The monomer–dimer gas on a three-dimensional net with coordination 5, 7 and 8

The infinite net has sites A, B and C in each cell (r₁,r₂,r₃). The bonds are A–A(1,0,0), A–B, A–B(0,1,0), A–C, A–C(0,0,−1), A–C(0,1,−1), B–C, B–C(0,−1,0), B–C(0,0,−1), C–C(1,0,0) and their translates, where a bare letter means cell 0. Dimers cover bonds, no two sharing a site, with activity z = 1/4. Bound the pressure p = lim (ln Z)/N per site.

Bounds are rounded outwards (lower ones down, upper ones up). Gaps and percentages come from the printed numbers.

By Heilmann–Lieb the matching polynomial's roots are real, with squares x ≤ 4(8 − 1) = 28. So p is the mean of g(x) = ½ ln(1 + (1/4)x), whose derivatives alternate in sign. By Godsil, ⟨xᵏ⟩ counts closed walks of length 2k on the tree of self-avoiding paths.

From A, the paths of 1, 2, … steps number 7, 41, 230, 1268, 6986, and the closed walks of 2, 4, … steps 7, 7² + 2×6 + 2×4 + 3×7 = 90, 7³ + 2×7×41 + 2×6² + 2×4² + 3×7² + 230 = 1398, then 23850 and 430310.
From B, the paths of 1, 2, … steps number 5, 33, 186, 1038, 5722, and the closed walks of 2, 4, … steps 5, 5² + 2×6 + 3×7 = 58, 5³ + 2×5×33 + 2×6² + 3×7² + 186 = 860, then 14290 and 253498.
From C, the paths of 1, 2, … steps number 8, 44, 246, 1364, 7492, and the closed walks of 2, 4, … steps 8, 8² + 3×6 + 3×4 + 2×7 = 108, 8³ + 2×8×44 + 3×6² + 3×4² + 2×7² + 246 = 1716, then 29628 and 538292.
With four rings of 3 bonds per cell, the mean first departs from that on the tree of all non-reversing paths at k = 3: 3998/3 − 6×4/3 = 3974/3.

For k = 0, 1, …, the moments mₖ = ⟨xᵏ⟩ begin 1, 20/3, 256/3, 3974/3, 67768/3, 1222100/3, 22873366/3, 146537092. The means of (28 − x)xᵏ begin 64/3, 304/3, 3194/3, 43504/3, 675404/3, 11345434/3.

A Gauss, Radau or Lobatto rule replaces the spectrum by a few weighted nodes with the same moments up to order K, fixing none, one or both ends of x's range as nodes. The others are the roots of a polynomial that is orthogonal under the weight which vanishes at those ends. The rule integrates a Hermite interpolant of g, whose remainder has one sign, so rules with a node at 0 give lower bounds and the others upper bounds.
K = 1: Lobatto gives (16/21) g(0) + (5/21) g(28), so p ≥ 0.247.
   Gauss gives g(20/3), so p ≤ 0.491.
K = 2: Radau gives (23/48) g(0) + (25/48) g(64/5), so p ≥ 0.373.
   Radau gives (256/279) g(19/4) + (23/279) g(28) ≈ 0.359 + 0.086, so p ≤ 0.445.
K = 3: Lobatto gives 0.41745 g(0) + 0.55134 g(1597/152) + (83/2659) g(28) ≈ 0 + 0.355 + 0.032, so p ≥ 0.387.
   Gauss, from the roots of 184x² − 3401x + 6972, gives 0.6868 g(2.348) + 0.3132 g(16.14) ≈ 0.159 + 0.253, so p ≤ 0.412.
K = 4: Radau, from the roots of 166x² − 4024x + 18523, gives 0.3165 g(0) + 0.477916 g(6.17727) + 0.20563 g(18.064) ≈ 0 + 0.22315 + 0.17557, so p ≥ 0.3987.
   Radau, from the roots of 800x² − 12952x + 21597, gives 0.62861 g(1.8875) + 0.359099 g(14.3025) + 0.01229 g(28) ≈ 0.12149 + 0.27305 + 0.01278, so p ≤ 0.4074.
K = 5: Lobatto, from the roots of 50393x² − 1106184x + 4410706, gives 0.2887 g(0) + 0.45979 g(5.2365) + 0.24665 g(16.715) + 0.004867 g(28) ≈ 0 + 0.19239 + 0.20282 + 0.00506, so p ≥ 0.4002.
   Gauss, from the roots of 24619x³ − 736472x² + 5328966x − 5292798, gives 0.50856 g(1.177) + 0.34746 g(9.487) + 0.14398 g(19.25) ≈ 0.0656 + 0.2112 + 0.1267, so p ≤ 0.4035.

Gaps are relative to the last row's midpoint, p ≈ 0.402, and K = 9 is skipped.
K | p ≥ | p ≤ | gap/p
6 | 0.4016 | 0.4029 | 0.32%
7 | 0.40189 | 0.40237 | 0.12%
8 | 0.40210 | 0.40229 | 0.047%
10 | 0.402165 | 0.402196 | 0.0077%
These rules and 10 exact moments took 4 s. The Mayer series begins 5/6 − 4/3 + 1987/576 − 8471/768 ≈ −8.080, with growing terms. At K = 8, knowing only x ≤ 56 gives p ≤ 0.40233, and having no ceiling p ≤ 0.40237, which multiply the gap by 1.2 and 1.4.

The covered share of the sites is ρ = ⟨zx/(1 + zx)⟩. Its derivatives in x alternate too, and the rules without the top node are Padé approximants. These are the first few.
ρ ≤ 20z/(3 + 20z) = 0.6250
ρ ≥ 100z/(15 + 192z) ≥ 0.3968
ρ ≤ (3680z + 20916z²)/(552 + 10203z + 20916z²) ≤ 0.5051
ρ ≥ (3320z + 37984z²)/(498 + 12072z + 55569z²) ≥ 0.4584
ρ ≤ (492380z + 8426976z² + 15878394z³)/(73857 + 2209416z + 15986898z² + 15878394z³) ≤ 0.4793
K = 10 gives 0.47281 ≤ ρ ≤ 0.47308. The Bethe approximation, which ignores rings, gives p ≈ 0.40277, and that lies 0.14% of p above the upper bound.